SU(2) electrons at fillings 1/2, 2/3 and 5/3 of bilayer graphene's N = 2 Landau level, with Yukawa repulsion

Electrons with two degenerate flavours on the infinite plane are confined to bilayer graphene's N = 2 Landau level, with ν particles per flux quantum. Lengths are in magnetic lengths ℓ, and energies in e²/ℓ. The pair potential is v(r) = exp(−r)/r, with transform v̂(k) = 2π/√(k² + 1). The level's form factor is F = 1 − (1/2)x + (1/16)x², with x = k². We bound ε, the least interaction energy per particle less the uniform mean field, over all flavour states, in this projected model.

Bounds are rounded outwards: lower ones and their terms down, and upper ones (the trial states' energies) up. Gaps and percentages come from the printed numbers.

The guiding centres Rⱼ have a structure factor s = ⟨|Σⱼ exp(ik·Rⱼ)|²⟩/N ≥ 0, averaged over angles and without the mean density's peak. Write x = k² and [f] = ∫s f exp(−x/2) dx. A particle has on average aₘ = 2ν − 2(−1)ᵐ + [Lₘ] ≥ 0 partners of relative angular momentum m, with Laguerre's Lₘ(x). Swapping a pair's flavours gives −(−1)ᵐ, so the SU(2) generators' structure factor, also nonnegative, has moments [Lₘ]′ = 3 − (3/2)aₘ for even m and −3 + (1/2)aₘ for odd m. Pairs of holes can't be negative in number either, so aₘ ≥ 12 − 12/ν for odd m and 4 − 4/ν for even m. With U = (1 − (1/2)x + (1/16)x²)² v̂/(4π), ε = ε₀ + [U]/2, where ε₀ = −½∫U exp(−x/2) dx = −0.150700, rounded down. Since s ≥ 0, any W ≤ U has [W] ≤ [U], and any Y ≥ 0 has [Y] ≥ 0. A certificate is a W whose moment the constraints bound from below. Interval arithmetic proves each inequality for all x > 0.

ν = 1/2.
W = −0.0000045L₀ + 0.001417L₁ + 0.0046805L₂ − 0.0000005L₃ + 0.0046275L₄ − 0.0000005L₅ + 0.002166L₆ + 0.0010585L₇ = 0.013944 − 0.0496895x + 0.0871575x²/2 − 0.098872x³/6 + 0.0741625x⁴/24 − 0.035224x⁵/120 + 0.0095755x⁶/720 − 0.0010585x⁷/5040 ≤ U
Y = 0.000003L₀ + 0.000001L₂ − 0.000001L₃ + 0.000001L₄ − 0.000001L₅ − 0.000001L₇ = 0.000002 + 0.000009x − 0.000027x²/2 + 0.000042x³/6 − 0.000039x⁴/24 + 0.000022x⁵/120 − 0.000007x⁶/720 + 0.000001x⁷/5040 ≥ 0

x | 0.5 | 1 | 2.2 | 3.3 | 5.3 | 6.2 | 10 | 15
U | 0.2393 | 0.1119 | 0.0115 | 0.0002 | 0.0022 | 0.0171 | 0.7632 | 7.149
W | −0.0019 | −0.0058 | −0.0012 | 0.0002 | 0.0022 | 0.0120 | 0.1431 | 2.597
Y | 4×10⁻⁶ | 3×10⁻⁶ | 1×10⁻⁶ | 4×10⁻⁶ | 5×10⁻⁶ | 3×10⁻⁶ | 0.0001 | 0.0008

So [W] − [Y]′ = 0.017966 − 0.027888ν + 0.001417a₁ + 0.004682a₂ + 0.004629a₄ + 0.002166a₆ + 0.001059a₇, and ε ≥ −0.15070 + 0.00201 = −0.14869.

ν = 2/3.
W = −0.000003L₀ + 0.0016235L₂ − 0.0000005L₃ + 0.001372L₄ + 0.001646L₆ + 0.000485L₇ = 0.005123 − 0.0220045x + 0.044729x²/2 − 0.0553825x³/6 + 0.043037x⁴/24 − 0.020061x⁵/120 + 0.005041x⁶/720 − 0.000485x⁷/5040 ≤ U
Y = 0.000002L₀ + 0.000001L₂ − 0.000001L₃ = 0.000002 + 0.000001x − 0.000002x²/2 + 0.000001x³/6 ≥ 0

x | 0.5 | 1 | 2.3 | 3.2 | 5.2 | 6.4 | 10 | 15
U | 0.2393 | 0.1119 | 0.0090 | 0.0004 | 0.0016 | 0.0238 | 0.7632 | 7.149
W | −0.0013 | −0.0021 | 0.0009 | 0.0004 | 0.0016 | 0.0129 | 0.0448 | 0.6954
Y | 2×10⁻⁶ | 2×10⁻⁶ | 1×10⁻⁶ | 4×10⁻⁷ | 4×10⁻⁶ | 0.00001 | 0.0001 | 0.0004

So [W] − [Y]′ = 0.008296 − 0.010246ν + 0.001625a₂ + 0.001372a₄ + 0.001646a₆ + 0.000485a₇, and ε ≥ −0.15070 + 0.00073 = −0.14997.

ν = 5/3.
W = 0.08537L₀ + 0.04441L₁ + 0.02914L₂ + 0.01143L₄ + 0.00086L₅ = 0.17121 − 0.15271x + 0.10632x²/2 − 0.05432x³/6 + 0.01573x⁴/24 − 0.00086x⁵/120 ≤ U

x | 0.5 | 1 | 2.4 | 2.6 | 4 | 7.6 | 9.4 | 15
U | 0.2393 | 0.1119 | 0.0069 | 0.0040 | 0 | 0.1119 | 0.5150 | 7.149
W | 0.1071 | 0.0633 | 0.0069 | 0.0035 | −0.0080 | 0.1118 | 0.5046 | 7.025

So [W] = 0.00944 + 0.08537(a₀ − 8/5) + 0.04441(a₁ − 24/5) + 0.02914(a₂ − 8/5) + 0.01143(a₄ − 8/5) + 0.00086(a₅ − 24/5), and ε ≥ −0.150700 + 0.004720 = −0.145980.

Upper bounds come from Hartree–Fock states with full flavours and one partly filled. Uniform occupation f of a flavour gives its particles fε₀. Each crystal starts as named and is iterated towards self-consistency, which changes its pattern where marked. One crystal that converged poorly is left out.

State | ν = 1/2 | ν = 2/3 | ν = 5/3
uniform occupation | −0.0753 | −0.1004 | −0.13060
stripes | −0.1124 (period 4) | −0.1230 (period 4.2) | −0.13962 (period 4.2)
triangular Wigner crystal | −0.1163 | −0.1290 (of holes) | −0.14203 (of holes)
triangular crystal of 2-particle bubbles | −0.1111 | −0.1173 (of holes) | −0.13736 (of holes)
triangular crystal of 3-particle bubbles | −0.1018 | −0.1045 (of holes) | −0.13223 (of holes)
triangular crystal of 4-particle bubbles | – | −0.1231 (of holes, relaxed to another pattern) | −0.13969 (of holes, relaxed to another pattern)

Optimized lower bounds follow, first from the pair constraints up to a given m, and last with one group of them left out.

Constraints | ν = 1/2 | ν = 2/3 | ν = 5/3 | Time
s ≥ 0 alone | −0.1507 | −0.1507 | −0.15070 | –
m ≤ 1 | −0.1507 | −0.1507 | −0.15057 | 0.03 s
m ≤ 3 | −0.1507 | −0.1507 | −0.14861 | 0.07 s
m ≤ 5 | −0.1507 | −0.1507 | −0.14598 | 0.09 s
m ≤ 7 | −0.1487 | −0.1500 | −0.14598 | 0.1 s
m ≤ 11 | −0.1487 | −0.1500 | −0.14592 | 0.2 s
m ≤ 15 | −0.1487 | −0.1500 | −0.14583 | 0.2 s
m ≤ 19 | −0.1487 | −0.1500 | −0.14582 | 0.3 s
m ≤ 19 without aₘ ≥ 0 | −0.1507 | −0.1507 | −0.14582 | –
m ≤ 19 without the flavour channel | −0.1487 | −0.1500 | −0.14587 | –
m ≤ 19 without hole pairs | – | – | −0.15070 | –

With gaps relative to the best trial energy:
At ν = 1/2, −0.14869 ≤ ε ≤ −0.1163 (28%); at maximal polarization, the pair constraints of the one partly filled flavour give ε ≥ −0.1485.
At ν = 2/3, −0.14997 ≤ ε ≤ −0.1290 (16%); at maximal polarization, the pair constraints of the one partly filled flavour give ε ≥ −0.1380.
At ν = 5/3, −0.14582 ≤ ε ≤ −0.14203 (2.7%); at maximal polarization, the pair constraints of the one partly filled flavour give ε ≥ −0.14560.

The first amplitudes at the relaxations' optima are uncertified, and 0 means under 0.0005.

m | 0 | 1 | 2 | 3 | 4 | 5 | 6 | 7
pseudopotential Vₘ | 0.200 | 0.120 | 0.0801 | 0.0330 | 0.0325 | 0.0135 | 0.00740 | 0.00443
ν = 1/2: aₘ with pair constraints | 0.08 | 0 | 0 | 4.75 | 0 | 1.52 | 0 | 0
in the best trial state | 0 | 1.17 | 0 | 2.58 | 0 | 1.99 | 0 | 1.50
ν = 2/3: aₘ with pair constraints | 0.16 | 1.09 | 0 | 4.69 | 0 | 2.54 | 0 | 0
in the best trial state | 0 | 2.14 | 0 | 2.70 | 0 | 3.04 | 0 | 2.76
ν = 5/3: aₘ with pair constraints | 1.60 | 4.80 | 1.60 | 5.06 | 1.60 | 4.80 | 2.42 | 5.10